A ring of 14 squares around 1/10 of a flux quantum

· A B C ·
D E ○ F G
H I J K L
M N · · ·

A flux f = 1/10 threads the hole ○, and the lettered unit squares are field-free, with Neumann walls. Bound the lowest eigenvalue λ₁ of the continuum magnetic Laplacian.

Bounds, including those on the difference between two levels, are rounded outwards (lower ones down, upper ones up). Gaps and that difference come from the printed bounds.

For an upper bound, let ψ have constant modulus, and let its phase change only across the strips from the hole to the outside: B and J of length 1; DE and FG of length 2. They add like resistors, to Σ1/length = 3, so λ₁ ≤ (π/5)²/(14×3) ≤ 0.00940.

From below, split ψ into its means on the squares and a remainder, which costs at least π². That gives 1/λ₁ ≤ 1/a + 1/π², where a is the lowest level of the squares' graph Laplacian, with the phase π/5 on IJ. Less 0.00375, that matrix has these Gaussian pivots:

square | neighbours | diagonal | pivot
A | B E | 1.99625 | 1.996
B | A C | 1.99625 | 1.495
C | B F | 1.99625 | 1.327
D | E H | 1.99625 | 1.996
E | A D I | 2.99625 | 1.742
F | C G K | 2.99625 | 2.206
G | F L | 1.99625 | 1.543
H | D I M | 2.99625 | 2.348
I | E H J N | 3.99625 | 2.697
J | I K | 1.99625 | 1.625
K | F J L | 2.99625 | 1.749
L | G K | 1.99625 | 0.370
M | H N | 1.99625 | 1.361
N | I M | 1.99625 | 3.2×10⁻⁵

All 14 are positive, so a > 0.00375 and λ₁ ≥ 0.00374. On Crouzeix–Raviart triangles of diameter h:

h | edges | Liu's bound | linear Ritz | gap/Ritz | time
1 | 95 | 0.00427 | 0.00579 | 26% | 10 ms
1/2 | 358 | 0.00464 | 0.00526 | 12% | 20 ms
1/4 | 1388 | 0.00481 | 0.00506 | 4.9% | 60 ms
1/8 | 5464 | 0.004880 | 0.004979 | 2.0% | 0.2 s

Given Liu's bound on a higher level, Lehmann–Goerisch with quartic elements encloses two.

f | graph bound | given | λ₁ | λ₂ | strips' bound
1/16 | 0.00145 | λ₃ ≥ 0.653 | 0.001930 to 0.001931 | 0.2857 to 0.2858 | π²/2688 ≤ 0.00368
1/10 | 0.00374 | λ₃ ≥ 0.657 | 0.004928 to 0.004929 | 0.2792 to 0.2793 | π²/1050 ≤ 0.00940
1/8 | 0.00583 | λ₃ ≥ 0.66 | 0.007681 to 0.007682 | 0.2734 to 0.2735 | π²/672 ≤ 0.0147
1/4 | 0.0227 | λ₃ ≥ 0.681 | 0.03002 to 0.03004 | 0.2317 to 0.2318 | π²/168 ≤ 0.0588
3/8 | 0.0484 | λ₃ ≥ 0.699 | 0.06412 to 0.06413 | 0.1804 to 0.1805 | 3π²/224 ≤ 0.133
7/16 | 0.0619 | λ₃ ≥ 0.704 | 0.08220 to 0.08222 | 0.1574 to 0.1576 | 7π²/384 ≤ 0.180
1/2 | 0.0688 | λ₃ ≥ 0.706 | 0.09185 to 0.09187 | 0.1461 to 0.1462 | π²/42 ≤ 0.235

At f = 1/2 they avoid crossing by 0.0542 to 0.0544, and the lower quartic state has these probabilities, in percent and uncertified:

   ·  4.3  0.9  0.2    ·
11.0  8.3    ○  2.2  3.0
13.1 11.4  8.1  4.9  4.1
14.7 13.8    ·    ·    ·